Is the CCSD density matrix that of any state? HSNCO with N–S at 2.4 Å, (10e, 8o)

The model geometry is planar Cs, with these bond lengths in Å: C–O 1.17; C–N 1.21; N–S 1.67; S–H 1.35. Angles: O–C–N 180°, S–N–C 142°, H–S–N 95°. Dihedral: H–S–N–C 180°. From there N–S is set to 2.4 Å, the pieces moving rigidly. H is the Coulomb Hamiltonian of 10 electrons in the 8 natural orbitals of a ¹A′ CASSCF/def2-SVP solution, with 14 inner orbitals (12 a′, 2 a″) kept full. This finite model is defined by its integrals in double precision, and its lower bounds say nothing about the continuum.

Orbitals (Cs labels; main atomic weights):
1 (a′): on N; N 2p 45%, N 2s 38%
2 (a″): π(C–O, C–N); O 2p 51%, C 2p 37%
3 (a″): mixed π; N 2p 59%, O 2p 33%
4 (a′): in-plane π(C–O); O 2p 56%, C 2p 28%
5 (a′): σ(N–S); N 2p 41%, S 3p 40%
6 (a′): σ*(N–S); S 3p 56%, N 2p 23%
7 (a″): π*(C–O, C–N); C 2p 55%, N 2p 29%
8 (a′): in-plane π*(C–O, C–N); C 2p 54%, N 2p 25%

The determinant Φ with occupations |22222000⟩ lies at −564.8839 hartree. E is H's lowest singlet eigenvalue, in millihartree (mEh) from there, and −E will be called the correlation energy. Which positivity conditions do the CCSD moments break, and does that take the CCSD energy below E?

Energy bounds are rounded outwards (lower ones down, upper ones up), and the Hartree–Fock, MP2, CCSD and CCSD(T) energies towards E. The bounds' gaps, and the percentages that follow, come from the printed numbers.

⟨H⟩ is linear in the one- and two-electron density matrices (the moments), so its minimum under conditions that every state obeys is a lower bound, here certified in interval arithmetic. The minimizing moments are called the optimum. With annihilators a, occupations n = a†a and their total N, ⟨B†B⟩ ≥ 0 for any linear combination B of monomials aa (D), a†a† (Q) or a†a (G). For aaa (T1) or a†aa (T2), the three-electron terms cancel in ⟨B†B + BB†⟩ ≥ 0. The moments are spin-invariant, and obey the sum rules ⟨X(N − 10)⟩ = ⟨XS_z⟩ = 0 for X = 1 or a†a.

Full CI (606 ¹A′ functions) gives a state Ψ with the leading weights |22222000⟩ 0.814, |22220200⟩ 0.107, |22211101⟩ 0.010, |22022020⟩ 0.0095, |22121011⟩ 0.0084, |22112110⟩ 0.0071. Another singlet lies only about 55 mEh higher, so an optimum may resemble a mixture of states more than Ψ. Ψ proves E ≤ −153.545 and is numerically exact, so a lower bound's gap to that is its own slack. MP2, CCSD (iterated from the CISD amplitudes) and CCSD(T) are floating-point values for the same H, on the restricted Hartree–Fock solution that Φ relaxes to. Its HOMO–LUMO gap is 0.35 hartree. In mEh from Φ, it lies at −5.858, MP2 at −115.891, CCSD at −143.105 and CCSD(T) at −152.204.

The CCSD moments are symmetrized matrix elements between its left (Λ) and right states. They obey the sum rules and give its energy, but since the two states differ, squares need not be positive. Like the optima, they are uncertified. In this selection, n with no arrow counts both spins, and S is an orbital's spin.
rounded mean of | Ψ | CCSD | DQG+T1+T2 | DQG
n₁ | 1.989 | 1.992 | 1.988 | 1.972
n₂ | 1.981 | 1.986 | 1.980 | 1.960
n₃ | 1.949 | 1.962 | 1.946 | 1.846
n₄ | 1.946 | 1.956 | 1.944 | 1.934
n₅ | 1.744 | 1.777 | 1.741 | 1.722
n₆ | 0.261 | 0.226 | 0.267 | 0.414
n₇ | 0.070 | 0.053 | 0.073 | 0.075
n₈ | 0.059 | 0.049 | 0.061 | 0.077
a†₆↑a†₆↓a₅↓a₅↑ | −0.307 | −0.293 | −0.308 | −0.283
a†₇↑a†₇↓a₃↓a₃↑ | −0.104 | −0.101 | −0.105 | −0.118
a†₈↑a†₈↓a₄↓a₄↑ | −0.075 | −0.076 | −0.076 | −0.099
S₃·S₇ | −0.016 | −0.010 | −0.016 | −0.021
S₅·S₈ | −0.013 | −0.011 | −0.013 | −0.012

An eigenvalue is the least value of a condition's mean square over B with coefficients of norm 1. For the CCSD moments:
condition | eigenvalue | its operator B
D | −0.00036 | 0.57 a₈↓a₈↑ + 0.54 a₈↓a₆↑ − 0.54 a₈↑a₆↓ + 0.20 a₆↓a₆↑ − 0.20 a₇↓a₇↑ + …
Q | −0.00030 | 0.65 a†₄↑a†₅↓ − 0.65 a†₄↓a†₅↑ + 0.23 a†₃↑a†₃↓ − 0.19 a†₅↑a†₅↓ − 0.16 a†₄↑a†₄↓ + …
G | −0.00039 | 0.42 a†₄↑a₆↑ + 0.42 a†₄↓a₆↓ + 0.41 a†₃↑a₇↑ + 0.41 a†₃↓a₇↓ + 0.28 a†₄↑a₈↑ + …
T1 | −0.00017 | 0.57 a₈↓a₈↑a₁↑ − 0.47 a₇↓a₇↑a₁↑ − 0.32 a₈↑a₆↓a₁↑ − 0.32 a₈↓a₈↑a₄↑ + 0.25 a₈↓a₆↑a₁↑ + …
T2 | −0.0013 | 0.41 n₆↓a₆↑ + 0.30 a†₆↓a₅↓a₅↑ − 0.29 n₅↓a₆↑ − 0.26 n₅↑a₆↑ − 0.24 a†₃↑a₇↑a₄↑ + …

CCSD violates Q, for example on orbitals 4 [in-plane π(C–O)], 5 [σ(N–S)], 6 [σ*(N–S)] and 8 [in-plane π*(C–O, C–N)]. Take B₁ = a†₆↑a†₈↑ and B₂ = a†₄↑a†₅↑.
rounded mean of | Ψ | CCSD
B₁†B₁ = (1−n₆↑)(1−n₈↑) = 1 − n₆↑ − n₈↑ + n₆↑n₈↑ | 0.84353 | 0.86331
B₂†B₂ = (1−n₄↑)(1−n₅↑) = 1 − n₄↑ − n₅↑ + n₄↑n₅↑ | 0.00316 | 0.00088
B₁†B₂ = a₈↑a₆↑a†₄↑a†₅↑ = a†₄↑a†₅↑a₈↑a₆↑ | 0.02893 | 0.02878
In the last column the cross term's size exceeds the Cauchy–Schwarz limit √(0.86331×0.00088) = 0.02756. For B = B₁ − 26B₂, ⟨B†B⟩ = 0.86331 + 676×0.00088 − 52×0.02878 = −0.03837, against 1.47533 in Ψ.

CCSD violates G, for example on orbitals 2 [π(C–O, C–N)], 5 [σ(N–S)], 6 [σ*(N–S)], 7 [π*(C–O, C–N)] and 8 [in-plane π*(C–O, C–N)]. Take B₁ = a†₇↑a₅↓, B₂ = a†₂↑a₈↓ and B₃ = a†₂↑a₆↓.
rounded mean of | Ψ | CCSD
B₁†B₁ = n₅↓(1−n₇↑) = n₅↓ − n₅↓n₇↑ | 0.844047 | 0.864366
B₂†B₂ = (1−n₂↑)n₈↓ = n₈↓ − n₂↑n₈↓ | 0.003030 | 0.002063
B₃†B₃ = (1−n₂↑)n₆↓ = n₆↓ − n₂↑n₆↓ | 0.002000 | 0.000402
B₁†B₂ = a†₅↓a₇↑a†₂↑a₈↓ = −a†₂↑a†₅↓a₈↓a₇↑ | −0.000473 | −0.000380
B₁†B₃ = a†₅↓a₇↑a†₂↑a₆↓ = a†₂↑a†₅↓a₇↑a₆↓ | 0.009891 | 0.010632
B₂†B₃ = (1 − n₂↑)a†₈↓a₆↓ | −0.001246 | −0.000772
For B = B₁ − 25B₂ − 68B₃, the last column gives ⟨B†B⟩ = 0.864366 + 625×0.002063 + 4624×0.000402 + 50×0.000380 − 136×0.010632 − 3400×0.000772 = −0.039163, against 6.427871 in Ψ.

The lower bounds L are:
conditions | L | gap over −E | seconds
DQ | −895.086 | 483% | 0.2
DQG | −181.990 | 19% | 0.4
DQG+T1 | −169.565 | 10% | 1.1
DQG+T1+T2 | −154.892 | 0.88% | 8.1
Each comes with an identity ⟨H⟩ − L = a sum of squares, which holds for any moments that obey the sum rules. Split by condition, the certificates found give, in mEh:
certificate | moments | D | Q | G | T1 | T2 | rounding | ⟨H⟩ − L
DQ | Ψ | 126.773 | 614.767 | – | – | – | 0.001 | 741.541
DQ | CCSD | 121.838 | 630.143 | – | – | – | 0.000 | 751.981
DQG | Ψ | 2.500 | 6.142 | 19.801 | – | – | 0.002 | 28.445
DQG | CCSD | 2.448 | 7.135 | 29.302 | – | – | 0.000 | 38.885
DQG+T1 | Ψ | 0.135 | 2.902 | 6.916 | 6.065 | – | 0.002 | 16.020
DQG+T1 | CCSD | 0.124 | 4.252 | 15.413 | 6.671 | – | 0.000 | 26.460
DQG+T1+T2 | Ψ | 0.000 | 0.064 | 0.269 | 0.072 | 0.942 | 0.000 | 1.347
DQG+T1+T2 | CCSD | 0.000 | 0.222 | 1.040 | 0.278 | 10.248 | −0.001 | 11.787

CCSD is at least 10.440 mEh above E (about 6.8% of −E), although no state has its moments. CCSD(T) is at least 1.341 mEh above E (about 0.87% of −E). MP2 is at least 37.654 mEh above E (about 25% of −E).